The quadrupole moment Θ_xx of cis-HCSH from density matrices under an energy cap

HCSH is a chain H–C–S–H′ with dihedral angle τ (0° is cis), with z pointing from C to S and H in the yz plane on the +y side. It has C–H = 1.11 Å, C–S = 1.64 Å, S–H′ = 1.40 Å, ∠HCS = 112°, ∠H′SC = 111° and τ = 0°. Ĥ is the Coulomb Hamiltonian of 8 electrons (16 more are frozen) in 8 orbitals: 8a′² 9a′² 2a″² 10a′² of Hartree–Fock (RHF) in cc-pVDZ, and the 4 virtual combinations closest to the STO-3G space. Its rounded integrals define a finite-basis problem, not the continuum one. Energies are in mEh, with totals counted from E(RHF) = −436.456 Eh. The Fock levels are 8a′ −630 (34% on S), 9a′ −479 (70% on S), 2a″ −438 (83% on S), 10a′ −374 (79% on C), 3a″ 183 (83% on C), 11a′ 343, 12a′ 511 (50% on C) and 13a′ 625. Percentages are uncertified weights of orbitals on atoms and, below, of vectors in excitations i → a of the RHF determinant (only the largest are listed).

ψ is the lowest of 924 ¹A′ states (in Cs), and A is the quadrupole moment Θ_xx, ½Σq(3x² − r²) over all charges q, about the centre of nuclear charge (in ea₀²). Operators are projected on these states. Enclose ⟨A⟩ in ψ by semidefinite programs over the 616 elements of the one- and two-electron density matrices, given the electron number N, the spin S and an upper bound U on the energy. Bounds are rounded outwards. Widths are taken from the printed bounds; other table entries, intermediate steps and diagnostics use unrounded values.

The one-electron matrix of A has the rounded eigenvalues −1.59, 0.98, 1.27, 1.41, 2.58, 3.65, 4.51, 6.13, and the nuclei and frozen electrons add −15.32. Filling the unrounded ones from either end with 4 pairs gives A₋ = −11.2 ≤ A ≤ A₊ = 18.5. Shell by shell, RHF gives −15.322 (nuclei and frozen electrons) + 2×2.899 (8a′) + 2×2.471 (9a′) − 2×1.451 (2a″) + 2×3.889 (10a′) ≈ 0.29. Every state has ⟨O†O⟩ ≥ 0 for O ~ aa (D), a†a† (Q) and a†a (G), and ⟨O†O + OO†⟩ ≥ 0 for aaa (T1). For O ~ a†a that keep its spin and spatial symmetry, the eigenstate ψ also obeys 16 Brillouin equations ⟨[Ĥ, O]⟩ = 0 (B) and, being the lowest, stability, ⟨[O†, [Ĥ, O]]⟩ ≥ 0 (St). So ⟨A⟩ lies between the extremes of A over all density matrices that pass these tests and have ⟨Ĥ⟩ ≤ U; no gap is needed. With U = −53.67, from full CI, verified dual solutions give these intervals, whose widths are in units of 0.154, the distance from RHF's 0.294 to the uncertified true 0.448:
conditions | largest block | seconds | energy ≥ | ⟨A⟩ | width
D and occupations ≤ 2 | 24 | 0.98 | −2037 | [−10.3, 16.6] | 170
DQ | 24 | 1.1 | −676 | [−4.6, 7.6] | 79
DQG | 40 | 3.1 | −66 | [−0.4, 1.4] | 12
DQG + B | 40 | 2.8 | −66 | [0.11, 0.81] | 4.5
DQG + T1 | 94 | 12 | −57.1 | [0.00, 0.91] | 5.9
DQG + T1 + B | 94 | 11 | −57.1 | [0.27, 0.62] | 2.3

B removes 61% of the DQG width. It cannot raise the energy bound, since the relaxed set is closed under orbital rotations. T1 takes the distance from that bound to U from 12.33 to 3.43, for which a square-root law predicts a width of 1.8×√(3.43/12.33) ≈ 0.95; it is 0.91. Keeping occupations between 0 and 2, DQG + B gives [−0.06, 0.91] without D, [0.00, 0.93] without Q and [−3.8, 7.1] without G.

On states of this N and S, with the squares O†O sorted by O's spin, the DQG certificates read, with rounded multipliers, A + 0.4 ⪰ 0.0363(U − Ĥ) + squares, whose mean in ψ includes 56% from singlet G, 19% from triplet G and 11% from singlet D; and 1.4 − A ⪰ 0.0369(U − Ĥ) + squares, whose mean in ψ includes 61% from singlet G, 19% from triplet G and 8.2% from singlet D. DQG's extreme one-electron density matrices (uncertified) differ most in:
element | of A | at the minimum | in ψ | at the maximum
8a′–11a′ | 1.45 | −0.093 | −0.014 | 0.059
2a″–3a″ | 0.63 | 0.043 | 0.103 | 0.193
10a′–13a′ | 1.09 | −0.038 | 0.026 | 0.103
9a′–11a′ | 0.62 | −0.045 | 0.001 | 0.039
The minimum has |⟨[Ĥ, O]⟩| = 150 for the rotation of 8a′ into 11a′, and a violated doublet T1 condition, led by a(10a′) a(10a′) a(11a′). The maximum has |⟨[Ĥ, O]⟩| = 160 for the rotation of 8a′ into 11a′, and a violated doublet T1 condition, led by a(10a′) a(10a′) a(13a′).

Looser caps give these intervals, beside the extremes over genuine states under the same cap:
cap U | all ¹A′ states (uncertified) | DQG | DQG + B | DQG + B + St
none | – | [−11.2, 18.5] | [−8.1, 15.5] | [−5.9, 12.4]
0 (RHF) | [−1.4, 2.3] | [−1.6, 2.6] | [−0.8, 1.5] | [−0.8, 1.5]
−50.7 (CISD) | [0.03, 0.87] | [−0.5, 1.5] | [0.05, 0.85] | [0.05, 0.85]
−53.67 (full CI) | [0.427, 0.469] | [−0.4, 1.4] | [0.11, 0.81] | [0.11, 0.81]

Under the RHF cap, DQG + B gives a narrower interval than perfect knowledge of which density matrices belong to states would. With no cap, B and St leave 62% of DQG's interval, and B alone 79%. Every interval contains the RHF value, 0.294, so the direction of the correlation shift is not decided. ⟨A⟩ is positive, as DQG + B is the first to prove.